XY network of six spins with a staggered mode

With Pauli matrices X, Y, Z, and no cut-off on the quanta, whose energy is the unit,
H = h + a†a + gV(a + a†), g = 0.2,
h = −0.5(X₁X₂ + Y₁Y₂ + X₁X₆ + Y₁Y₆ + X₂X₃ + Y₂Y₃ + X₂X₆ + Y₂Y₆ + X₃X₄ + Y₃Y₄ + X₄X₅ + Y₄Y₅ + X₅X₆ + Y₅Y₆),
V = Z₁ − Z₂ + Z₃ − Z₄ + Z₅ − Z₆.
Enclose the lowest energy E.

Bounds are rounded outwards (lower ones down, upper ones up). Gaps come from the printed numbers.

h has the lowest level −4.5103. With |A|² = A†A, dropping |a + gV|² leaves h − 0.04V² ≥ −4.981, where
V² = 6 − 2(Z₁Z₂ − Z₁Z₃ + Z₁Z₄ − Z₁Z₅ + Z₁Z₆ + Z₂Z₃ − Z₂Z₄ + Z₂Z₅ − Z₂Z₆ + Z₃Z₄ − Z₃Z₅ + Z₃Z₆ + Z₄Z₅ − Z₄Z₆ + Z₅Z₆).
The bound ignores the commutators
C = [h, V] = −2i(X₁Y₂ − Y₁X₂ + X₁Y₆ − Y₁X₆ − X₂Y₃ + Y₂X₃ + X₃Y₄ − Y₃X₄ − X₄Y₅ + Y₄X₅ + X₅Y₆ − Y₅X₆),
D = [V, C] = 8(X₁X₂ + Y₁Y₂ + X₁X₆ + Y₁Y₆ + X₂X₃ + Y₂Y₃ + X₃X₄ + Y₃Y₄ + X₄X₅ + Y₄Y₅ + X₅X₆ + Y₅Y₆),
C†C = 48 − 8(Z₁Z₂ − X₁X₃ − Y₁Y₃ − X₁X₅ − Y₁Y₅ + Z₁Z₆ + Z₂Z₃ − X₂X₄ − Y₂Y₄ − X₂X₆ − Y₂Y₆ + Z₃Z₄ − X₃X₅ − Y₃Y₅ + Z₄Z₅ − X₄X₆ − Y₄Y₆ + Z₅Z₆) + 8(X₁Y₂X₃Y₄ − X₁Y₂Y₃X₄ − Y₁X₂X₃Y₄ + Y₁X₂Y₃X₄ − X₁X₂Y₃Y₆ + X₁Y₂X₃Y₆ + Y₁X₂Y₃X₆ − Y₁Y₂X₃X₆ − X₁Y₂X₄Y₅ + X₁Y₂Y₄X₅ + Y₁X₂X₄Y₅ − Y₁X₂Y₄X₅ + X₁Y₂X₅Y₆ − X₁Y₂Y₅X₆ − Y₁X₂X₅Y₆ + Y₁X₂Y₅X₆ + X₁X₃Y₄Y₆ − X₁Y₃X₄Y₆ − Y₁X₃Y₄X₆ + Y₁Y₃X₄X₆ − X₁X₄Y₅Y₆ + X₁Y₄X₅Y₆ + Y₁X₄Y₅X₆ − Y₁Y₄X₅X₆ + X₂Y₃X₄Y₅ − X₂Y₃Y₄X₅ − Y₂X₃X₄Y₅ + Y₂X₃Y₄X₅ − X₂Y₃X₅Y₆ + X₂Y₃Y₅X₆ + Y₂X₃X₅Y₆ − Y₂X₃Y₅X₆ + X₃Y₄X₅Y₆ − X₃Y₄Y₅X₆ − Y₃X₄X₅Y₆ + Y₃X₄Y₅X₆).

Eigenstates have ⟨[H, Va]⟩ = ⟨(C − V)a − gV²⟩ = 0. Adding cg times this and its adjoint turns the square into |a + g(1 − c)V − gcC|², and leaves h − g²[(1 + c²)V² − c(1 − c)D + c²C†C]. Its lowest level, a lower bound on E for any c, is at least −4.793 at c = 0.1, −4.748 at 0.15, −4.736 at 0.2, −4.759 at 0.25 and −4.818 at 0.3 (near the best of eleven values tried, 20 ms in all). For c = 0.2 the operator is
h − 0.0416V² + 0.0064D − 0.0016C†C.

The adiabatic bound works with the coordinate q = (a + a†)/2 instead. The zero-point energy of an oscillator of frequency κ gives a†a ≥ (1 − κ²)q² − (1 − κ)/2, and what is left can be minimized at each q. The lowest level of h + 0.4qV is concave in q, so it lies above its chords, and its slope is at most 2.4 in size. At q = 0, ±0.2, …, ±1.4 it is at least −4.511, −4.534, −4.604, −4.718, −4.875, −5.071, −5.304, −5.568. With κ = 0.6 the worst piece is −4.511 − 0.115q + 0.64q² − 0.2, at q ≈ 0.090, so E ≥ −4.717. A finer and wider grid gives −4.687 at κ = 0.65, and a coherent state at q = 0 gives E ≤ −4.510.

Ritz gives −4.617 with 1 quantum, −4.6353 with 2 and −4.63951 with 4. From below, E ≥ x if every 64×64 pivot Fₙ = h + n − x − (n + 1)g²VFₙ₊₁⁻¹V is positive, where a completed square shows Fₙ ≥ n/2 for large n. With that and Ritz at 18 quanta, E is in [−4.6396245, −4.6396244] (0.1 s). Relative to the shift from h's level (≈ 0.129) the gaps are 265% (square), 75% (commutator) and 37% (adiabatic).

uncertified means | h | V² | D | C†C
lowest level at c = 0 | −4.45 | 13.33 | 63.23 | 85.26
at c = 0.2 | −4.47 | 12.74 | 63.30 | 88.81
Ritz state, with ⟨a†a⟩ ≈ 0.066 | −4.39 | 11.91 | 61.65 | 101.92

As g varies, with the lower bounds on the left:
g | square | commutator (c) | adiabatic (κ) | E | coherent state
0.05 | −4.537 | −4.523 (0.2) | −4.521 (0.98) | [−4.518, −4.517] | −4.510
0.1 | −4.618 | −4.561 (0.2) | −4.551 (0.92) | [−4.539, −4.538] | −4.510
0.15 | −4.761 | −4.629 (0.2) | −4.601 (0.82) | [−4.577, −4.576] | −4.510
0.2 | −4.981 | −4.736 (0.2) | −4.687 (0.65) | [−4.640, −4.639] | −4.510
0.3 | −5.771 | −5.206 (0.2) | −5.202 (0.15) | [−4.974, −4.973] | −4.737
0.4 | −7.341 | −6.818 (0.15) | −7.061 (0.05) | [−6.614, −6.613] | −6.572